The best order of 8 unequal ions on a ring

8 classical particles move on a circle of radius 1: 5 of kind A (charge q = 2), 1 of kind B (charge q = 4), 1 of kind C (charge q = 6) and 1 of kind D (charge q = 9). A pair at chord distance r adds qq′/r. Find the order in the ground state, and enclose its energy E₀.

Bounds, including the cost of other orders, are rounded outwards (lower ones down, upper ones up), and the closest rival's energy down and its slack up. Percentages come from the printed bounds.

Clusters first. Each pair is best off diametrically opposite, which gives AA 10 × 2, AB 5 × 4, AC 5 × 6, AD 5 × 9, BC 1 × 12, BD 1 × 18, CD 1 × 27. So E₀ ≥ 172. The sum of a triple's three such pair energies has the minimum (certified as below) AAA 6.928 (×10), AAB 11.437 (×10), AAC 15.816 (×10), AAD 22.265 (×10), ABC 24.912 (×5), ABD 34.671 (×5), ACD 46.755 (×5), BCD 65.133 (×1). Each pair lies in 6 triples, and dividing the total by 6 gives E₀ ≥ 193.54. The 70 clusters of 4, divided by 15, give 210.66. The 56 clusters of 5, divided by 20, give 225.30.

In a fixed cyclic order a pair's angle θ stays between 0 and 2π, and with r = 2 sin(θ/2) its energy has a second derivative of at least (1/8)qq′. Under shifts δ with Σqδ = 0, the pairs' Taylor terms ½ × (1/8)qq′(δ − δ′)² add up to (29/16)Σqδ², as Σq = 29. So trial angles with net torques G (per radian) bound their whole order by E ≥ E_trial − Σ (4/29)G²/q. Take AABACAAD at 0, 32.5, 73.1, 114.3, 162.7, 211.2, 244.4, 302.4 degrees. For each later particle, a row gives the distance, the pair energy and the torque on that particle, each calculated from the angles.
A₁ | 0.56, 7.14722, 12.2605 | 1.191, 6.71677, 4.5303 | 1.68, 2.38069, 0.7686 | 1.977, 6.06903, 0.4616 | 1.926, 2.07649, −0.2899 | 1.692, 2.36353, −0.7442 | 0.964, 18.68175, −16.991
A₂ | 0.694, 11.52952, 15.5842 | 1.309, 3.05464, 1.7632 | 1.814, 6.61489, 1.5353 | 2, 2.00013, 0.0113 | 1.923, 2.08008, −0.2972 | 1.415, 12.71683, −6.3473
B₃ | 0.704, 11.36875, 15.123 | 1.409, 17.03011, 8.5747 | 1.868, 4.28315, 0.8199 | 1.994, 4.01156, 0.1526 | 1.818, 19.80476, −4.5441
A₄ | 0.82, 14.63689, 16.2843 | 1.497, 2.67245, 1.1843 | 1.813, 2.20586, 0.5131 | 1.995, 9.02253, −0.3194
C₅ | 0.821, 14.60853, 16.2149 | 1.308, 9.17318, 5.3042 | 1.878, 28.7603, 5.2766
A₆ | 0.571, 7.00064, 11.7416 | 1.429, 12.5967, 6.1678
A₇ | 0.97, 18.56399, 16.7452
particle | G | slack
A₁ | 0.0041 | 1.2×10⁻⁶
A₂ | 0.011 | 8.3×10⁻⁶
B₃ | −0.0116 | 4.6×10⁻⁶
A₄ | −0.0075 | 3.9×10⁻⁶
C₅ | 0.0602 | 8.3×10⁻⁵
A₆ | 0.0311 | 6.7×10⁻⁵
A₇ | −0.0751 | 0.00039
D₈ | −0.0122 | 2.3×10⁻⁶
The rows' pair energies sum to 45.43548 + 37.99609 + 56.49833 + 28.53773 + 52.54201 + 19.59734 + 18.56399. The minimum for AABACAAD is therefore in [259.17040, 259.17097].

trial for AABACAAD | lower | upper | gap/E₀
equal spacing | 201 | 264 | 24%
equilibrium rounded to 5° | 255.8 | 259.6 | 1.5%
equilibrium rounded to 1° | 259.04 | 259.19 | 0.058%
equilibrium rounded to 0.1° | 259.17040 | 259.17097 | 0.00022%
Measured from the final upper bound, the cluster bounds leave 34%, 25%, 19% and 13%.

The closest rival, AAACABAD, taken at 0, 32.2, 63.9, 111.6, 160.1, 201.7, 244, 302.5, has the torques 0.014, −0.078, 0.008, 0.074, 0.033, −0.08, −0.04, 0.069, so it can't go below its energy less its slack, 259.2267 − 0.0011 = 259.2256. Certifying all 21 orders (up to rotation and reflection) at their equilibria, in interval arithmetic, took 0.04 s. The table has the lowest 14 and the highest two.
rank | order | spacings, each to the nearest degree | E, at least
1 | AABACAAD | 33, 41, 41, 48, 48, 33, 58, 58 | 259.17091
2 | AAACABAD | 32, 32, 48, 48, 42, 42, 59, 57 | 259.2266
3 | AABADAAC | 32, 40, 42, 58, 58, 33, 48, 48 | 259.2369
4 | AAACBAAD | 32, 32, 48, 59, 41, 33, 58, 57 | 259.388
5 | AABAACAD | 32, 40, 40, 32, 48, 50, 60, 58 | 259.402
6 | AAABCAAD | 32, 31, 40, 59, 49, 33, 58, 57 | 259.444
7 | AAABACAD | 32, 31, 40, 41, 49, 50, 60, 57 | 259.447
8 | AAABADAC | 31, 31, 40, 42, 58, 60, 50, 48 | 259.538
9 | AAAACBAD | 32, 31, 31, 48, 60, 43, 59, 57 | 259.582
10 | AAACAABD | 32, 32, 48, 48, 32, 41, 70, 58 | 259.609
11 | AAABDAAC | 31, 31, 41, 70, 58, 33, 48, 47 | 259.690
12 | AAAACABD | 32, 31, 31, 47, 49, 42, 70, 57 | 259.737
13 | AAAABCAD | 32, 31, 31, 40, 59, 51, 60, 57 | 259.780
14 | AAAABDAC | 31, 30, 31, 41, 70, 60, 50, 47 | 260.025
20 | AAAAABCD | 32, 30, 30, 31, 40, 60, 80, 57 | 260.71
21 | AAAAABDC | 31, 30, 30, 31, 40, 70, 80, 48 | 260.93
The first equilibrium's energy is at most 259.17092. So 259.17091 ≤ E₀ ≤ 259.17092, and the ground state is AABACAAD. Any inequivalent order costs at least 0.055 more, about 0.021% of E₀.